The first gap of the optical superlattice cos 2x + 1.5 cos 4x

An atom on the infinite line has H = −d²/dx² + V with V = cos 2x + 1.5 cos 4x, of period π, in recoil units. Bound the gap between bands 1 and 2.

Bounds are rounded outwards (lower ones down, upper ones up). Percentages, and bounds on the gap for this V, come from the printed numbers.

V is even, so by Floquet theory gap n lies between the levels aₙ and bₙ that grow out of cos nx and sin nx. Here they are a₁ and b₁, of antiperiod π. Subdividing the period proves V ≥ v = −1.59, against −2.5 from the amplitudes alone.

a₁ is the lowest level among cos x, cos 3x, cos 5x, …, where
V cos x = 0.5 cos x + 1.25 cos 3x + 0.75 cos 5x
V cos 3x = 1.25 cos x + 0.5 cos 5x + 0.75 cos 7x
V cos 5x = 0.75 cos x + 0.5 cos 3x + 0.5 cos 7x + 0.75 cos 9x
Twice the mean of f(H − E)g, for f and g up to cos 5x, is the matrix

  [1.5 − E, 1.25, 0.75]
  [1.25, 9 − E, 0.5]
  [0.75, 0.5, 25 − E]

At E = 1.2788 its pivots in Gaussian elimination (exact in sign) are 0.221, 0.657 and −0.0771. As one is negative, min–max gives a₁ < 1.2788. On the omitted waves H − E ≥ q² + v − E, where q ≥ 7 is the wave number. So the Schur complement is at least the matrix minus Σ uuᵀ/(q² + v − E), with u each wave's column of couplings. For the lower bound take E = 1.2783:

omitted | u | denominator
cos 7x | (0, 0.75, 0.5) | 49 − 1.59 − 1.2783 = 46.1317
cos 9x | (0, 0, 0.75) | 81 − 1.59 − 1.2783 = 78.1317

The entries that change are
(2, 2): 7.7217 − 0.5625/46.1317 ≈ 7.709507
(2, 3): 0.5 − 0.375/46.1317 ≈ 0.491871
(3, 3): 23.7217 − 0.25/46.1317 − 0.5625/78.1317 ≈ 23.709081

The pivots become 0.222, 0.662 and 0.0688. As none is negative, a₁ ≥ 1.2783.

b₁ is the lowest level among sin x, sin 3x, sin 5x, …, where
V sin x = −0.5 sin x − 0.25 sin 3x + 0.75 sin 5x
V sin 3x = −0.25 sin x + 0.5 sin 5x + 0.75 sin 7x
V sin 5x = 0.75 sin x + 0.5 sin 3x + 0.5 sin 7x + 0.75 sin 9x
Up to sin 5x the matrix is

  [0.5 − E, −0.25, 0.75]
  [−0.25, 9 − E, 0.5]
  [0.75, 0.5, 25 − E]

At E = 0.4689 its pivots are 0.0311, 6.52 and −0.0921. As one is negative, b₁ < 0.4689. For the lower bound take E = 0.4688:

omitted | u | denominator
sin 7x | (0, 0.75, 0.5) | 49 − 1.59 − 0.4688 = 46.9412
sin 9x | (0, 0, 0.75) | 81 − 1.59 − 0.4688 = 78.9412

The entries that change are
(2, 2): 8.5312 − 0.5625/46.9412 ≈ 8.519217
(2, 3): 0.5 − 0.375/46.9412 ≈ 0.492011
(3, 3): 24.5312 − 0.25/46.9412 − 0.5625/78.9412 ≈ 24.518749

The pivots become 0.0312, 6.52 and 0.00263. As none is negative, b₁ ≥ 0.4688.

So 0.8094 ≤ a₁ − b₁ ≤ 0.81. With other numbers of waves in each sector:

waves | b₁ | a₁ | uncertainty/gap | time
1 | [0.466, 0.501] | [1.22, 1.51] | 40% | 2 ms
2 | [0.467, 0.493] | [1.277, 1.298] | 5.8% | 2 ms
3 | [0.4688025, 0.4688108] | [1.27835, 1.27875] | 0.050% | 2 ms
4 | [0.4688025, 0.4688096] | [1.2783672, 1.2783722] | 0.0015% | 2 ms
5 | [0.46880268, 0.46880269] | [1.27836732, 1.27836737] | 7.4×10⁻⁶% | 2 ms

The gap therefore lies in [0.80956463, 0.80956469]. Against a₁ ≈ 1.27836733 (from a more precise calculation), the upper bound from three waves, 1.27874027, is 0.00037294 too high and the lower one, 1.27835384, is 0.00001349 too low. Using the smallest denominator throughout would leave it 0.00001739 too low. Aronszajn's projection of V − v on the same waves leaves it 0.00000638 too low.

A band's Wannier function is centred on x = 0 if its two edges have the same parity, and on π/2 otherwise (Kohn, Zak). Certified with up to 24 waves, and rounded outwards:

band | bottom | top | centre
1 | a₀ ≥ −0.17 | b₁ ≤ 0.47 | π/2
2 | a₁ ≥ 1.27 | b₂ ≤ 3.22 | π/2
3 | a₂ ≥ 4.79 | b₃ ≤ 8.98 | π/2

Changing one amplitude:

amplitude of cos 4x | a₁ − b₁
−1.5 | [1.17, 1.18]
0 | [0.996, 0.997]
0.75 | [0.902, 0.903]
1.5 | [0.809, 0.810]
3 | [0.636, 0.637]
4.5 | [0.489, 0.490]